Closed walks for free fermions on a graph of seven sites and nine bonds

Each site has one fermion mode, and the number of particles is free. Enclose the lowest eigenvalue E₀ of
  (a) H = (−c₁†c₂ − c₁†c₃ − c₂†c₄ + c₃†c₄ − c₃†c₅ + c₃†c₆ + c₄†c₆ − c₄†c₇ − c₅†c₇ + h.c.)
  (b) H = (c₁†c₂ − 2c₁†c₃ − 2c₂†c₄ − c₃†c₄ − 2c₃†c₅ − c₃†c₆ − c₄†c₆ − 2c₄†c₇ + c₅†c₇ + h.c.)
  (c) H = (−2c₁†c₂ + c₁†c₃ + c₂†c₄ − 2c₃†c₄ + c₃†c₅ + c₃†c₆ + c₄†c₆ + c₄†c₇ − 2c₅†c₇ + h.c.)

Bounds, including intermediate ones, are rounded outwards (lower ones down, upper ones up). Percentages come from the rounded numbers as printed.

(a) Let T be the one-particle matrix. Filling its negative levels gives E₀ = (tr T − S)/2, with S = tr |T|. S is bounded through the traces of powers of T, which are sums over closed walks. Here tr T = 0. Applied to each site's unit vector, T, T² and T³ give
  site 1 (and 2, 5, 7, in another order): (0, −1, −1, 0, 0, 0, 0), (2, 0, 0, 0, 1, −1, 0), (0, −2, −4, −1, 0, 0, −1)
  site 3 (and 4): (−1, 0, 0, 1, −1, 1, 0), (0, 0, 4, 1, 0, 1, 0), (−4, −1, 2, 5, −4, 5, −1)
  site 6: (0, 0, 1, 1, 0, 0, 0), (−1, −1, 1, 1, −1, 2, −1), (0, 0, 5, 5, 0, 2, 0)
Their squared norms add up to tr T² = 4·2 + 2·4 + 2 = 18, tr T⁴ = 4·6 + 2·18 + 10 = 70 and tr T⁶ = 4·22 + 2·88 + 54 = 318. By Hölder's inequality, √((tr T²)³/tr T⁴) ≤ S ≤ √(n tr T²) for n sites. That is √(18³/70) ≤ S ≤ √(7·18), or 9.1276 ≤ S ≤ 11.2250.

By the rows' sums of absolute values, every level has a size x between 0 and 4. Sum over the levels a polynomial that is nonnegative there, and whose only odd power is x:
  (2x − 3)²(4 − x)(x + 7) = −4x⁴ + 139x² − 363x + 252, so S ≤ (−4·70 + 139·18 + 252·7)/363 = 3986/363 ≤ 10.9808
  (x² − 3x + 2)²(x² + 6x + 11) = x⁶ − 12x⁴ + 75x² − 108x + 44, so S ≤ (318 − 12·70 + 75·18 + 44·7)/108 = 284/27 ≤ 10.5186
  x(x − 2)²(4 − x)(x² + 8x + 18) = −x⁶ + 26x⁴ − 232x² + 288x, so S ≥ (318 − 26·70 + 232·18)/288 = 1337/144 ≥ 9.2847
Finally, E₀ = −S/2.

Hence −5.2593 ≤ E₀ ≤ −4.6423, a gap of 13% of the upper bound's depth below the spectrum's mean (at 0). Numerically (uncertified) E₀ ≈ −5.1463, so the upper bound has 82% of the slack.

(b) Here tr T = 0. Applied to each site's unit vector, T, T² and T³ give
  site 1 (and 2, 5, 7): (0, 1, −2, 0, 0, 0, 0), (5, 0, 0, 0, 4, 2, 0), (0, 5, −20, −2, 0, 0, 4)
  site 3 (and 4): (−2, 0, 0, −1, −2, −1, 0), (0, 0, 10, 1, 0, 1, 0), (−20, −2, −2, −11, −20, −11, −2)
  site 6: (0, 0, −1, −1, 0, 0, 0), (2, 2, 1, 1, 2, 2, 2), (0, 0, −11, −11, 0, −2, 0)
So tr T² = 4·5 + 2·10 + 2 = 42, tr T⁴ = 4·45 + 2·102 + 22 = 406 and tr T⁶ = 4·445 + 2·1054 + 246 = 4134. By Hölder's inequality, √(42³/406) ≤ S ≤ √(7·42), or 13.5086 ≤ S ≤ 17.1465.

Now x ≤ 6:
  (2x − 5)²(6 − x)(x + 11) = −4x⁴ + 339x² − 1445x + 1650, so S ≤ (−4·406 + 339·42 + 1650·7)/1445 ≤ 16.7225
  (2x² − 8x + 5)²(2x² + 16x + 37) = 8x⁶ − 196x⁴ + 1878x² − 2560x + 925, so S ≤ (8·4134 − 196·406 + 1878·42 + 925·7)/2560 ≤ 15.1747
  x(x − 3)²(6 − x)(2x² + 24x + 81) = −2x⁶ + 117x⁴ − 2349x² + 4374x, so S ≥ (2·4134 − 117·406 + 2349·42)/4374 = 9904/729 ≥ 13.5857
Finally, E₀ = −S/2.

Hence −7.5874 ≤ E₀ ≤ −6.7928, a gap of 12% of the upper bound's depth below the spectrum's mean (at 0). Numerically E₀ ≈ −7.4040, so the upper bound has 77% of the slack.

(c) Here tr T = 0. Applied to each site's unit vector, T, T² and T³ give
  site 1 (and 2, 5, 7): (0, −2, 1, 0, 0, 0, 0), (5, 0, 0, −4, 1, 1, 0), (0, −14, 15, 1, 0, −4, −6)
  site 3 (and 4): (1, 0, 0, −2, 1, 1, 0), (0, −4, 7, 1, 0, −2, −4), (15, 1, −4, −24, 15, 8, 1)
  site 6: (0, 0, 1, 1, 0, 0, 0), (1, 1, −2, −2, 1, 2, 1), (−4, −4, 8, 8, −4, −4, −4)
So tr T² = 4·5 + 2·7 + 2 = 36, tr T⁴ = 4·43 + 2·86 + 16 = 360 and tr T⁶ = 4·474 + 2·1108 + 208 = 4320. By Hölder's inequality, √(36³/360) ≤ S ≤ √(7·36), or 11.3841 ≤ S ≤ 15.8746.

Now x ≤ 5:
  (x − 2)²(5 − x)(x + 9) = −x⁴ + 57x² − 196x + 180, so S ≤ (−360 + 57·36 + 180·7)/196 = 738/49 ≤ 15.0613
  (x² − 5x + 5)²(x² + 10x + 30) = x⁶ − 35x⁴ + 575x² − 1250x + 750, so S ≤ (4320 − 35·360 + 575·36 + 750·7)/1250 = 14.136
  x(x − 3)²(5 − x)(11x² + 121x + 384) = −11x⁶ + 518x⁴ − 9531x² + 17280x, so S ≥ (11·4320 − 518·360 + 9531·36)/17280 = 5671/480 ≥ 11.8145
Finally, E₀ = −S/2.

Hence −7.068 ≤ E₀ ≤ −5.9072, a gap of 20% of the upper bound's depth below the spectrum's mean (at 0). Numerically E₀ ≈ −6.9032, so the upper bound has 86% of the slack.